Completing the square for Li₄H₄¹⁵⁺ as a square prism

Nuclei 1–4 (charge 1) are at height z = 0.3, 0.35 from the z axis, at azimuths 0°, 90°, 180° and 270°; nuclei 5–8 (charge 3) are at height z = −0.3, 0.35 from the z axis, at azimuths 0°, 90°, 180° and 270°. They are held fixed. An electron in ℝ³, at distances r₁, …, r₈ from them, has H = −½Δ − 1/r₁ − 1/r₂ − 1/r₃ − 1/r₄ − 3/r₅ − 3/r₆ − 3/r₇ − 3/r₈ in atomic units. We bound its ground energy E from below by an inequality that holds point by point.

Bounds are rounded outwards (lower ones down, upper ones up), and the proved floor on W also leaves a small margin. Gaps, and the percentages of them closed, come from the printed numbers.

For any real vector field F, ‖∇ψ + Fψ‖² ≥ 0 shows that E is at least the infimum of W = V + ½div F − ½|F|², V being H's potential. With unit vectors uᵢ pointing away from the nuclei, div uᵢ = 2/rᵢ. So F = u₁ + u₂ + u₃ + u₄ + 3u₅ + 3u₆ + 3u₇ + 3u₈ cancels V exactly, but reaches |F| = 16 far away and proves only E ≥ −128.

The point group C₄v makes the sites within {1–4} and {5–8} equivalent. The distances are
site | to 1 | to 2 | to 3 | to 4 | to 5 | to 6 | to 7 | to 8
1 | 0 | 0.495 | 0.7 | 0.495 | 0.6 | 0.778 | 0.922 | 0.778
5 | 0.6 | 0.778 | 0.922 | 0.778 | 0 | 0.495 | 0.7 | 0.495

Keep those cusps but let F = Σ fᵢuᵢ weaken with tᵢ = rᵢ/(rᵢ + 0.5). Then V + ½div F = Σ [(fᵢ − Zᵢ)/rᵢ + ½uᵢ·∇fᵢ], Zᵢ being the charges. Tuning the coefficients, and then searching among round ones nearby, gives
f₁ = 1 − 1.6t₁ − 3.8t₁² + 1.3t₁(t₂+t₄) + 0.4t₁t₃ − t₁t₅ + 1.6t₁(t₆+t₈) − 0.8t₁t₇,
f₅ = 3 − 5.1t₅ − 7.8t₅² + 2.4t₅t₁ + 0.9t₅(t₂+t₄) − 2.9t₅t₃ + 5.8t₅(t₆+t₈) − 1.2t₅t₇,
and the others by symmetry. Far away every t is 1, so Σ fᵢ = 4×0 + 4×1.8 = 7.2 and W = −25.92. At some nearer points, in floating point, with W from the two rounded columns before it:
point | all tᵢ | all fᵢ | V + ½div F | ½F² | W
centroid | 0.48 0.48 0.48 0.48 0.48 0.48 0.48 0.48 | 0.37 0.37 0.37 0.37 1.45 1.45 1.45 1.45 | −25.726 | 3.955 | −29.681
midway 1–2 | 0.33 0.33 0.53 0.53 0.56 0.56 0.62 0.62 | 0.77 0.77 0.20 0.20 1.12 1.12 1.34 1.34 | −18.056 | 10.127 | −28.183
midway 5–6 | 0.56 0.56 0.62 0.62 0.33 0.33 0.53 0.53 | 0.24 0.24 0.002 0.002 2.10 2.10 1.05 1.05 | −27.291 | 1.872 | −29.163
midway 1–5 | 0.38 0.54 0.60 0.54 0.38 0.54 0.60 0.54 | 0.80 0.17 0.07 0.17 2.10 1.05 1.37 1.05 | −21.562 | 7.582 | −29.144
midway 5–7 | 0.58 0.58 0.58 0.58 0.41 0.41 0.41 0.41 | 0.13 0.13 0.13 0.13 1.65 1.65 1.65 1.65 | −29.713 | 0.108 | −29.821
At a nucleus W stays finite, but can depend on the direction of approach: −25.77 ± 3.68 at 1 and −27.41 ± 1.26 at 5. The lowest value that a search finds is −30.448, at the distances 0.56, 0.55, 0.55, 0.56, 0.39, 0.39, 0.39, 0.39 from the nuclei. Points prove nothing between them, so interval arithmetic covers space, up to symmetry, with about 90000 boxes, and proves W ≥ −30.46 in all of them and beyond. Hence E ≥ −30.46.

W is concave in the coefficients, so tuning them is a convex problem. The proved floors below come from unrounded coefficients, tuned with a penalty on their size and a margin far away to spare boxes; the last column is the optimum without those, on sample points and uncertified. If ten million boxes give no proof, the penalty is raised, and the table counts only the last try. Gaps are measured from the top of −29.510 ≤ E ≤ −29.492, which 15 Sturmian shells give in 3.2 s.
terms in fᵢ | coefficients | E ≥ | gap/(−E) | boxes | time | optimum
tᵢ | 2 | −45.1 | 53% | 2000 | 0.3 s | −44.9
up to tᵢ² | 4 | −38.2 | 30% | 4000 | 0.2 s | −37.8
up to tᵢ⁴ | 8 | −33.5 | 14% | 30000 | 0.4 s | −33.4
up to tᵢ², tᵢtⱼ | 14 | −30.36 | 2.9% | 300000 | 3.0 s | −30.29
up to tᵢ³, tᵢtⱼ | 16 | −29.77 | 0.94% | 2000000 | 16 s | −29.76
up to tᵢ⁴, tᵢtⱼ, tᵢ²tⱼ, tᵢtⱼ² | 38 | −29.62 | 0.43% | 3000000 | 21 s | −29.56

From the optimum −37.8, two more powers of tᵢ close 53% of the gap, and the products tᵢtⱼ instead close 90%. In the second row, 61% of the optimum's Lagrange multipliers sit within 0.025 of {5–8}, where W swings over −29.55 ± 8.18 with the direction. With the products that swing is ± 0.81. Leaving out one product and its symmetric partners lowers the optimum −30.29 to −30.46 for t₅t₆ (0.495 apart), but widens the fourth row's optimal gap by under a fifth for t₁t₂ (0.495 apart), t₁t₃ (0.7 apart), t₁t₅ (0.6 apart), t₁t₆ (0.778 apart), t₁t₇ (0.922 apart) or t₅t₇ (0.7 apart).